21 spin-polarized electrons on Haldane's sphere at 2l = 32 with V₁ and V₃ repulsion

N = 21 spin-polarized electrons share the 33 orbitals of one Landau level on a sphere, a finite shell with l = 16. That is the value 2l = (5/3) N − 3 of the Read–Rezayi ν = 3/5 state. With n_m the number of pairs of angular momentum 2l − m (m odd), and Haldane's pseudopotentials V_m as coefficients,
H = n₁ + 0.75 n₃.
Bound the ground-state energy E.

Bounds are rounded outwards (lower ones down, upper ones up), and the certificate's constant down. Gaps come from the printed numbers.

The 16 numbers n_m ≥ 0 sum to 210. Spread evenly over the pair states they give 42.66, the mean energy of all 3.5×10⁸ states. The occupations 110000111111111110000001111111100 of the L_z orbitals give E ≤ 37.94. An unrestricted determinant (0.2 s) gives E ≤ 37.59. Gaps to the best upper bound are given as shares of the 5.07 gained below that mean.

Minimizing ⟨H⟩ over mean n_m, under conditions that every state obeys, bounds E from below. The rank-k density multipole has the square G_k = 21 + 2 Σ R_k(m) n_m ≥ 0, where the 6j symbol in R_k(m) = 33(−1)^m{16 16 32−m; 16 16 k} makes it a polynomial in x = (32 − m)(33 − m)/544 − 1: R₁ = x, R₂ = (1632 x² + 3 x − 544)/1085. The twelve holes form h_m = n_m − (3/11) w_m ≥ 0 pairs in a channel of w_m states, so n₁ ≥ 189/11, n₃ ≥ 177/11, n₅ ≥ 15 and so on.
The G_k with k ≤ 2 leave the bound at the trivial 0.
With G₁, …, G₃ alone, the minimum 14.29 has n₁ ≈ 14.29, n₅ ≈ 98.77, n₁₇ ≈ 35.08 and n₁₉ ≈ 61.86, where R₃ ≈ 0.174, −0.441, 0.405, 0.265 and G₁ = G₂ = G₃ = 0. Dually, with rounded multipliers, every V_m ≥ 0.1485 + 0.5507 R₁ + 0.6159 R₂ + 0.4434 R₃, and Σ R_k n_m ≥ −10.5, so E ≥ 210·0.1485 − 10.5·1.6100 ≥ 14.28.
With G₁, …, G₄ alone, the minimum 20.68 has n₁ ≈ 20.68, n₅ ≈ 80.59, n₁₅ ≈ 83.31, n₁₇ ≈ 6.47 and n₃₁ ≈ 18.94, where R₄ ≈ −0.136, −0.109, −0.178, −0.369, 0.963 and G₁ = G₂ = G₃ = G₄ = 0. Dually, again with rounded multipliers, every V_m ≥ 0.1868 + 0.5205 R₁ + 0.6284 R₂ + 0.4559 R₃ + 0.1621 R₄, so E ≥ 210·0.1868 − 10.5·1.7669 ≥ 20.67.
With G₁, …, G₅ alone, the minimum 21.35 has n₁ ≈ 21.36, n₅ ≈ 77.70, n₁₃ ≈ 26.31, n₁₅ ≈ 56.64, n₂₅ ≈ 16.73 and n₂₇ ≈ 11.27, where R₅ ≈ −0.351, 0.275, −0.350, −0.225, 0.070, −0.314 and G₁ = G₂ = G₃ = G₄ = G₅ = 0.
With G₁, …, G₈ alone, the minimum 22.40 has n₁ ≈ 22.41, n₅ ≈ 72.21, n₁₁ ≈ 23.09, n₁₃ ≈ 34.85, n₁₉ ≈ 30.40, n₂₁ ≈ 17.00 and n₃₁ ≈ 10.04, where R₈ ≈ −0.385, −0.258, 0.122, −0.225, 0.318, 0.197, 0.868 and G₁ = G₂ = G₃ = G₄ = G₇ = G₈ = 0.
Each row gives the bound, and the multipole that its minimum violates most, both from unrounded n_m.
conditions | E ≥ | gap | worst multipole | time
G_k, k ≤ 2 | 0.00 | 741% | G₃ = −185 | <1 ms
G_k, k ≤ 3 | 14.29 | 460% | G₄ = −84 | 1 ms
G_k, k ≤ 4 | 20.68 | 334% | G₁₇ = −52 | 1 ms
G_k, k ≤ 5 | 21.35 | 320% | G₈ = −94 | 2 ms
G_k, k ≤ 6 | 21.35 | 320% | G₈ = −94 | 2 ms
G_k, k ≤ 8 | 22.40 | 300% | G₉ = −86 | 2 ms
G_k, k ≤ 10 | 27.95 | 190% | G₁₆ = −25 | 5 ms
G_k, k ≤ 12 | 28.20 | 185% | G₁₄ = −21 | 9 ms
G_k, k ≤ 16 | 29.07 | 168% | G₁₇ = −8.5 | 10 ms
G_k, k ≤ 20 | 29.29 | 164% | G₂₂ = −1.3 | 10 ms
G_k, k ≤ 28 | 29.40 | 162% | G₃₀ = −0.075 | 50 ms
G_k, k ≤ 32 | 29.40 | 162% | all ≥ 0 | 40 ms
all G_k, holes | 31.73 | 116% | all ≥ 0 | 70 ms

A rounded certificate for the full linear program subtracts
0.2716 G₁ + 0.2836 G₂ + 0.1788 G₃ + 0.0564 G₄ + 0.0053 G₇ + 0.0079 G₈ + 0.0333 G₁₅ + 0.0671 G₁₆ + 0.0734 G₁₇ + 0.0383 G₁₈ + 0.3755 h₃ + 0.0218 h₁₁ + 0.002 h₂₃ + 0.0184 h₂₅ + 0.0006 h₃₁
from H, leaving the constant −14.94579 and pair energies ≥ 0.22222. So E ≥ 210·0.22222 − 14.94579 ≥ 31.72. The best trial state's excess of 5.87 over that sits, by unrounded values, in h₃ (30%), G₃ (13%), G₂ (11%), G₄ (11%), G₁₇ (9%) and G₁₆ (9%), with the other 17% in smaller terms. The unrounded certificate, which isn't printed, proves the stronger 31.73.

For cubic O, O†O + OO† has no three-body part, so it constrains the n_m too. Its positivity for O = a†a†a† (T1: 43 blocks up to 6×6, 0.1 s) gives 31.79 (gap 114%). Adding O = a†a†a (T2: 47 blocks up to 16×16, 0.3 s) gives 34.53 (gap 60%). In all, 34.53 ≤ E ≤ 37.59, with the lower bound from the run with T2, whose own certificate isn't printed.

The mean n_m for m ≤ 19 at each optimum, and the structure factor from all the unrounded n_m (uncertified):
m | x | spread evenly | linear program | + T1, T2 | best trial
1 | 0.82 | 25.06 | 19.66 | 21.30 | 22.01
3 | 0.60 | 23.47 | 16.09 | 17.64 | 20.77
5 | 0.39 | 21.88 | 39.80 | 31.05 | 23.86
7 | 0.19 | 20.28 | 18.88 | 21.23 | 22.74
9 | 0.01 | 18.69 | 15.51 | 19.58 | 20.06
11 | −0.15 | 17.10 | 11.73 | 15.44 | 17.16
13 | −0.30 | 15.51 | 13.48 | 12.23 | 14.43
15 | −0.44 | 13.92 | 18.01 | 13.09 | 12.92
17 | −0.56 | 12.33 | 12.96 | 13.71 | 12.25
19 | −0.67 | 10.74 | 14.44 | 12.18 | 11.37
G_k/21 for k = 1, …, 12, linear program: 0, 0, 0, 0, 1.24, 1.50, 0, 0, 0.05, 0.52, 1.03, 0.92.
+ T1, T2: 0.01, 0.05, 0.12, 0.25, 1.32, 0.50, 0.28, 0.21, 0.26, 0.43, 0.71, 0.89.
Best trial: 0.04, 0.11, 0.20, 0.54, 0.81, 0.35, 0.37, 0.41, 0.42, 0.46, 0.51, 0.50.

Adding ⟨H⟩ ≤ 37.59 and extremizing each quantity proves that every ground state has 17.54 ≤ ⟨n₁⟩ ≤ 25.12, 16.09 ≤ ⟨n₃⟩ ≤ 26.73, 0.86 ≤ ⟨G₅⟩ ≤ 30.41 and G₁ ≤ 10.1. As L(L + 1) = 272 G₁, its angular momentum is L ≤ 51, out of a possible 126.